A ground-state mean from energy bounds: a compass model on a graph of five sites and seven bonds

Each site has a spin ½ with Pauli matrices X, Y, Z, and a string is a product of these. Enclose ⟨O⟩ in any ground state, for
  (a) H = −Z₁Z₂ − Y₁Y₃ − X₁X₄ − X₂X₃ − Y₂Y₄ − Z₃Z₄ − 2Y₄Y₅
    O = Y₁Y₃ + Y₂Y₄ + Y₄Y₅
  (b) H = −Y₁Y₂ − X₁X₃ − Z₁Z₄ − Z₂Z₃ − X₂X₄ − Y₃Y₄ + 3X₄X₅
    O = X₁X₃ + X₂X₄ − X₄X₅

Bounds are rounded outwards (lower ones down, upper ones up). Percentages come from the rounded numbers as printed.

(a) For an upper bound, start from the uniform mixture with Y₁Y₃ = Y₂Y₄ = Y₄Y₅ = 1. With c = cos θ and s = sin θ, U = exp(iθG/2) has U†PU = cP + i·sPG if P anticommutes with G. Apply U in turn for
  G = Z₁X₂Y₄, c₁ = 15/17, s₁ = −8/17
  G = Y₁X₂Z₃, c₂ = 15/17, s₂ = 8/17
  G = Z₃X₄Y₅, c₃ = 24/25, s₃ = −7/25
  G = X₁Z₄Y₅, c₄ = 24/25, s₄ = 7/25
Only products of the fixed strings have nonzero means in the starting state, so ⟨Z₁Z₂⟩ = −s₁c₄ − c₁s₂s₃s₄ = 17496/36125, ⟨Y₁Y₃⟩ = ⟨Y₂Y₄⟩ = c₁c₂c₃c₄ = 5184/7225, ⟨X₁X₄⟩ = c₃s₄ = 168/625, ⟨X₂X₃⟩ = c₁s₂c₃ = 576/1445, ⟨Z₃Z₄⟩ = −s₃ = 7/25, ⟨Y₄Y₅⟩ = c₃c₄ = 576/625. This gives ⟨H⟩ = −17496/36125 − 5184/7225 − 168/625 − 576/1445 − 5184/7225 − 7/25 − 2·(576/625) ≤ −4.7099.

If K = H + λO has ⟨K⟩ ≥ L in every state, then in a ground state λ⟨O⟩ is at least L minus the trial energy.

For λ = 1/2, K = −Z₁Z₂ − (1/2)Y₁Y₃ − X₁X₄ − X₂X₃ − (1/2)Y₂Y₄ − Z₃Z₄ − (3/2)Y₄Y₅. On any set of mutually anticommuting strings P, Σ⟨P⟩² ≤ 1, because the operator Σ⟨P⟩P has the mean Σ⟨P⟩² and squares to that same number. These inequalities can be added with weights. The weighted sets
  2 × {Z₁Z₂, Y₁Y₃, X₂X₃}
  2 × {Z₁Z₂, X₂X₃, Y₂Y₄}
  5 × {X₁X₄, Z₃Z₄, Y₄Y₅}
add up to 4⟨Z₁Z₂⟩² + 2⟨Y₁Y₃⟩² + 5⟨X₁X₄⟩² + 4⟨X₂X₃⟩² + 2⟨Y₂Y₄⟩² + 5⟨Z₃Z₄⟩² + 5⟨Y₄Y₅⟩² ≤ 9. By Cauchy–Schwarz, with each squared coupling divided by its coefficient in that sum,
  ⟨K⟩² ≤ 9·(1/4 + (1/4)/2 + 1/5 + 1/4 + (1/4)/2 + 1/5 + (9/4)/5) = 72/5,
so ⟨O⟩ ≥ (−√(72/5) + 4.7099)/(1/2) ≥ 1.830.

For λ = −3/2, K = −Z₁Z₂ − (5/2)Y₁Y₃ − X₁X₄ − X₂X₃ − (5/2)Y₂Y₄ − Z₃Z₄ − (7/2)Y₄Y₅. The weighted sets
  3 × {Z₁Z₂, Y₁Y₃, X₂X₃}
  1 × {Z₁Z₂, X₂X₃, Y₂Y₄}
  1 × {Z₁Z₂, X₁X₄, Y₂Y₄}
  1 × {X₂X₃, Y₂Y₄, Z₃Z₄}
  4 × {X₁X₄, Z₃Z₄, Y₄Y₅}
add up to 5⟨Z₁Z₂⟩² + 3⟨Y₁Y₃⟩² + 5⟨X₁X₄⟩² + 5⟨X₂X₃⟩² + 3⟨Y₂Y₄⟩² + 5⟨Z₃Z₄⟩² + 4⟨Y₄Y₅⟩² ≤ 10. By Cauchy–Schwarz,
  ⟨K⟩² ≤ 10·(1/5 + (25/4)/3 + 1/5 + 1/5 + (25/4)/3 + 1/5 + (49/4)/4) = 1927/24,
so ⟨O⟩ ≤ (√(1927/24) − 4.7099)/(3/2) ≤ 2.834.

Hence 1.830 ≤ ⟨O⟩ ≤ 2.834, which is 17% of [−3, 3]. Numerically (uncertified) ⟨O⟩ ≈ 2.376.

(b) For an upper bound, start from the uniform mixture with X₁X₃ = X₂X₄ = 1, X₄X₅ = −1. Apply U in turn for
  G = Y₁Z₂X₄, c₁ = 15/17, s₁ = −8/17
  G = Y₂Z₃X₄, c₂ = 15/17, s₂ = 8/17
  G = Y₃Z₄X₅, c₃ = 40/41, s₃ = 9/41
  G = Z₁Y₄X₅, c₄ = 40/41, s₄ = −9/41
Then ⟨Y₁Y₂⟩ = −s₁c₄ − c₁s₂s₃s₄ = 232760/485809, ⟨X₁X₃⟩ = ⟨X₂X₄⟩ = c₁c₂c₃c₄ = 360000/485809, ⟨Z₁Z₄⟩ = −c₃s₄ = 360/1681, ⟨Z₂Z₃⟩ = c₁s₂c₃ = 4800/11849, ⟨Y₃Y₄⟩ = s₃ = 9/41, ⟨X₄X₅⟩ = −c₃c₄ = −1600/1681. This gives ⟨H⟩ = −232760/485809 − 360000/485809 − 360/1681 − 4800/11849 − 360000/485809 − 9/41 + 3·(−1600/1681) ≤ −5.6553.

For λ = 1/2, K = −Y₁Y₂ − (1/2)X₁X₃ − Z₁Z₄ − Z₂Z₃ − (1/2)X₂X₄ − Y₃Y₄ + (5/2)X₄X₅. The weighted sets
  2 × {Y₁Y₂, X₁X₃, Z₂Z₃}
  2 × {Y₁Y₂, Z₂Z₃, X₂X₄}
  7 × {Z₁Z₄, Y₃Y₄, X₄X₅}
add up to 4⟨Y₁Y₂⟩² + 2⟨X₁X₃⟩² + 7⟨Z₁Z₄⟩² + 4⟨Z₂Z₃⟩² + 2⟨X₂X₄⟩² + 7⟨Y₃Y₄⟩² + 7⟨X₄X₅⟩² ≤ 11. By Cauchy–Schwarz,
  ⟨K⟩² ≤ 11·(1/4 + (1/4)/2 + 1/7 + 1/4 + (1/4)/2 + 1/7 + (25/4)/7) = 297/14,
so ⟨O⟩ ≥ (−√(297/14) + 5.6553)/(1/2) ≥ 2.098.

For λ = −1, K = −Y₁Y₂ − 2X₁X₃ − Z₁Z₄ − Z₂Z₃ − 2X₂X₄ − Y₃Y₄ + 4X₄X₅. The weighted sets
  1 × {Y₁Y₂, X₁X₃, Z₂Z₃}
  1 × {Y₁Y₂, Z₂Z₃, X₂X₄}
  2 × {Z₁Z₄, Y₃Y₄, X₄X₅}
add up to 2⟨Y₁Y₂⟩² + ⟨X₁X₃⟩² + 2⟨Z₁Z₄⟩² + 2⟨Z₂Z₃⟩² + ⟨X₂X₄⟩² + 2⟨Y₃Y₄⟩² + 2⟨X₄X₅⟩² ≤ 4. By Cauchy–Schwarz,
  ⟨K⟩² ≤ 4·(1/2 + 4 + 1/2 + 1/2 + 4 + 1/2 + 16/2) = 72,
so ⟨O⟩ ≤ (√72 − 5.6553) ≤ 2.830.

Hence 2.098 ≤ ⟨O⟩ ≤ 2.830, which is 12% of [−3, 3]. Numerically ⟨O⟩ ≈ 2.482.